Moment hierarchy for the spin-1/2 Heisenberg model on the spinel lattice, J = (1, 1)

Spins 1/2 sit on the infinite spinel lattice (a pyrochlore lattice coupled to a diamond lattice's sites). Its 3D cell has six sites (A1 to A4, B1, B2), and A2(0,0,1) is A2 shifted by (0,0,1) cells. Each cell's 36 bonds form two symmetry classes:
class 1, J₁ = 1: A1–A2, A1–A2(0,0,1), A1–A3, A1–A3(−1,0,0), A1–A4, A1–A4(0,−1,0), A2–A3, A2–A3(−1,0,−1), A2–A4, A2–A4(0,−1,−1), A3–A4, A3–A4(1,−1,0) (between octahedral sites, making a connected net)
class 2, J₂ = 1: A1–B1(−1,0,0), A1–B1(0,−1,0), A1–B1(0,0,1), A1–B2, A1–B2(−1,1,0), A1–B2(−1,0,−1), A2–B1, A2–B1(−1,0,0), A2–B1(0,−1,0), A2–B2(0,0,−1), A2–B2(−1,0,−1), A2–B2(−1,1,−1), A3–B1, A3–B1(0,−1,0), A3–B1(0,0,1), A3–B2, A3–B2(0,1,0), A3–B2(0,0,−1), A4–B1, A4–B1(−1,0,0), A4–B1(0,0,1), A4–B2(0,1,0), A4–B2(−1,1,0), A4–B2(−1,1,−1) (between octahedral and tetrahedral sites, making a connected net)
H = Σ J Sᵢ·Sⱼ counts each bond once, with ħ = 1. Bound the ground-state energy per site, e.

Bounds and proved ranges are rounded outwards (lower ends down, upper ends up), and a tiny safety margin can shift even round values. Gaps and percentages come from the printed numbers.

Let c₁, c₂ be the means of ⟨S·S⟩ over each class. Then e = 2c₁ + 4c₂. Squares give a first bound. Their four-spin terms cancel by S×S = iS, and an unbonded pair is given its extreme S·S.
Let S be A1's spin, and L₁ the sum over A2, A2(0,0,1), A3, A3(−1,0,0), A4, A4(0,−1,0) and L₂ the sum over B1(−1,0,0), B1(0,−1,0), B1(0,0,1), B2, B2(−1,1,0), B2(−1,0,−1). For U = −4.5 S − 0.5 L₁ − 0.4 L₂ + iS×(L₁ + 0.8 L₂) and V = 2.2 + S·(L₁ + 0.8 L₂),
  0 ≤ U†·U + V² = 20.0275 + 15.9 S·L₁ + 13.04 S·L₂ + L₁² + 1.6 L₁·L₂ + 0.64 L₂².
On average S·L₁ = 6c₁, S·L₂ = 6c₂, L₁² ≤ 9 + 12c₁, L₁·L₂ ≤ 4.5 + 18c₂ and L₂² ≤ 12, so 107.4 c₁ + 107.04 c₂ ≥ −43.9075.
Let S be B1's spin, and L₂ the sum over A1(1,0,0), A1(0,1,0), A1(0,0,−1), A2, A2(1,0,0), A2(0,1,0), A3, A3(0,1,0), A3(0,0,−1), A4, A4(1,0,0), A4(0,0,−1). For U = −5.7 S − 0.5 L₂ + iS×L₂ and V = 2.9 + S·L₂,
  0 ≤ U†·U + V² = 32.7775 + 20.9 S·L₂ + L₂².
On average S·L₂ = 12c₂ and L₂² ≤ 33 + 36c₁, so 36c₁ + 250.8 c₂ ≥ −65.7775.
Multiplying by 0.01549 and 0.009337 and adding gives e ≥ −1.2943 + R, with the remainder R = 0.00025 c₁ + 0.00024 c₂ (rounded away from zero). Since c₁ ≥ −3/4 and c₂ ≥ −3/4, R ≥ −0.00037. So e ≥ −1.2947.

Any state bounds e from above. These repeat a unit along the given cell vectors, perhaps with commuting or disjoint gates on top, so that interval arithmetic can evaluate them on the infinite lattice.
optimized unit | repeated by | e ≤
24 unentangled spins | (1,0,0) (1,−1,1) (0,2,2) | −0.5744
18 spins with 108 commuting gates exp(−iθSᶻSᶻ), one a bond, in local axes | (1,0,0) (1,−1,1) (0,1,2) | −0.7103
one 16-site and one 8-site cluster | (1,0,0) (1,−1,1) (0,2,2) | −0.6547
one 16-site and one 8-site cluster joined by six 4-site gates | (1,0,0) (1,−1,1) (0,2,2) | −0.6885

The matrix ⟨P†Q⟩ over any list of operators is positive semidefinite in every state. A ground state averaged over symmetries keeps its energy, so entries can be equated under translations and 48 point operations, and many vanish or coincide by spin symmetries and time reversal. Optimizing over the remaining entries, or moments, is a semidefinite program, whose dual certificate is verified in interval arithmetic. Lists are centred on A1 and B1, with 1 included, and reach is the sum of an operator's sites' distances from the centre, in bonds. For example, with A1, A2, B2 as sites 0 to 2, the matrix's real part, summed over components, includes
P \ Q | S₀ | S₁ | S₂ | iS₀×S₁ | iS₀×S₂
S₀ | 3/4 | c₁ | c₂ | −c₁ | −c₂
S₁ | c₁ | 3/4 | ⟨S₁·S₂⟩ | c₁ | 0
S₂ | c₂ | ⟨S₁·S₂⟩ | 3/4 | 0 | c₂
iS₀×S₁ | −c₁ | c₁ | 0 | 3/8 − (1/2)c₁ | (1/2)⟨S₁·S₂⟩
iS₀×S₂ | −c₂ | 0 | c₂ | (1/2)⟨S₁·S₂⟩ | 3/8 − (1/2)c₂

rung | operators added (how many at each centre) | moments | e ≥ | relative gap to −0.7103 | uncertified c₁, c₂ | seconds
1 | Sᵢ to reach 1 (13+13) | 11 | −1.7501 | 146% | 0.125, −0.500 | <0.1
2 | Sᵢ to reach 2 (57+57) | 45 | −1.7501 | 146% | 0.125, −0.500 | <0.1
3 | Sᵢ·Sⱼ on bonds to reach 2 (36+30) | 95 | −1.1714 | 65% | −0.198, −0.194 | <0.1
4 | Sᵢ×Sⱼ on bonds to reach 2 (36+30) | 176 | −0.9320 | 31% | −0.068, −0.199 | 0.2
5 | rank-2 SᵢSⱼ on bonds to reach 2 (36+30) | 176 | −0.9320 | 31% | −0.068, −0.199 | 0.2
6 | products of spins two steps apart to reach 2 (258+276) | 1071 | −0.8967 | 26% | −0.081, −0.184 | 1
7 | Sᵢ to reach 3 (153+159); Sᵢ·Sⱼ on bonds to reach 4 (222+216); three-spin products to reach 2 (264+264) | 4235 | −0.8653 | 22% | −0.075, −0.179 | 41
Rank 2 is the symmetric traceless part of the tensor product, and pairs two steps apart get all three products. Three-spin products live on connected triples, as Sᵢ(Sⱼ·Sₖ) and Sᵢ·(Sⱼ×Sₖ). The levels of a triangular bipyramid require 6c₁ + 3c₂ ≥ −1.75, but rung 3 has −1.770. Rung 4 has −1.005.

Starting from rung 6's −0.8967, each group of operators is either dropped or extended by one shell, and the extensions' gains were used to choose rung 7:
operators | e ≥ if dropped | next reach (how many) | moments | e ≥ if extended
Sᵢ | −0.8970 | 3 (153+159) | 1142 | −0.8654
Sᵢ·Sⱼ on bonds | −0.8967 | 3 (120+126) | 1613 | −0.8967
Sᵢ×Sⱼ on bonds | −0.8970 | 3 (120+126) | 2135 | −0.8754
rank-2 SᵢSⱼ on bonds | −0.8967 | 3 (120+126) | 2654 | −0.8967
products of spins two steps apart | −0.9320 | not run | – | –
three-spin products | absent | 2 (264+264) | 1071 | −0.8958
Dropping products of spins two steps apart costs most, 0.0353 or 19% of that rung's gap. Of the extensions that were run, that of Sᵢ gains most, 0.0313 or 17% of that rung's gap. Adding Sᵢ·Sⱼ on bonds gained 0.5787 at first, but none of that is lost by dropping them now.

Rung 7 raises the −1.2947 worked out above to −0.8653, with a separate certificate that isn't printed. So −0.8653 ≤ e ≤ −0.7103, which is 0.1359 to 0.2909 below the unentangled state's −0.5744. Minimizing and maximizing a mean under rung 6 and e ≤ −0.7103 bounds it too.
symmetry-averaged mean | rung 7, uncertified | best trial state | proved range
c₁ | −0.075 | 0.036 | −0.180 to 0.203
c₂ | −0.179 | −0.196 | −0.279 to −0.087
S·S on A1–A2(−1,0,0) (2 steps) | 0.107 | not run | −0.076 to 0.233
S·S on A1–B1 (2 steps) | 0.050 | not run | −0.268 to 0.247
S·S on A1–B2(0,1,1) (3 steps) | −0.107 | not run | −0.303 to 0.241
S·S on A1–A2(1,0,0) (3 steps) | −0.026 | not run | ≥ −0.223

At other values of J₂, rung 6 and a state with commuting gates, its repeating unit and angles chosen afresh for each row, give these bounds, beside the rung's uncertified means:
J₂ | e ≥ | e ≤ | relative gap | c₁ | c₂ | S·S on A1–A2(−1,0,0)
0.25 | −0.4472 | −0.3423 | 31% | −0.18 | −0.10 | 0.07
0.5 | −0.5660 | −0.4168 | 36% | −0.14 | −0.14 | 0.10
0.75 | −0.7211 | −0.5358 | 35% | −0.11 | −0.17 | 0.11
1.25 | −1.0891 | −0.9297 | 17% | −0.04 | −0.20 | 0.14
1.5 | −1.3050 | −1.1981 | 8.9% | 0.04 | −0.23 | 0.17
2 | −1.8257 | −1.7560 | 4.0% | 0.22 | −0.28 | 0.24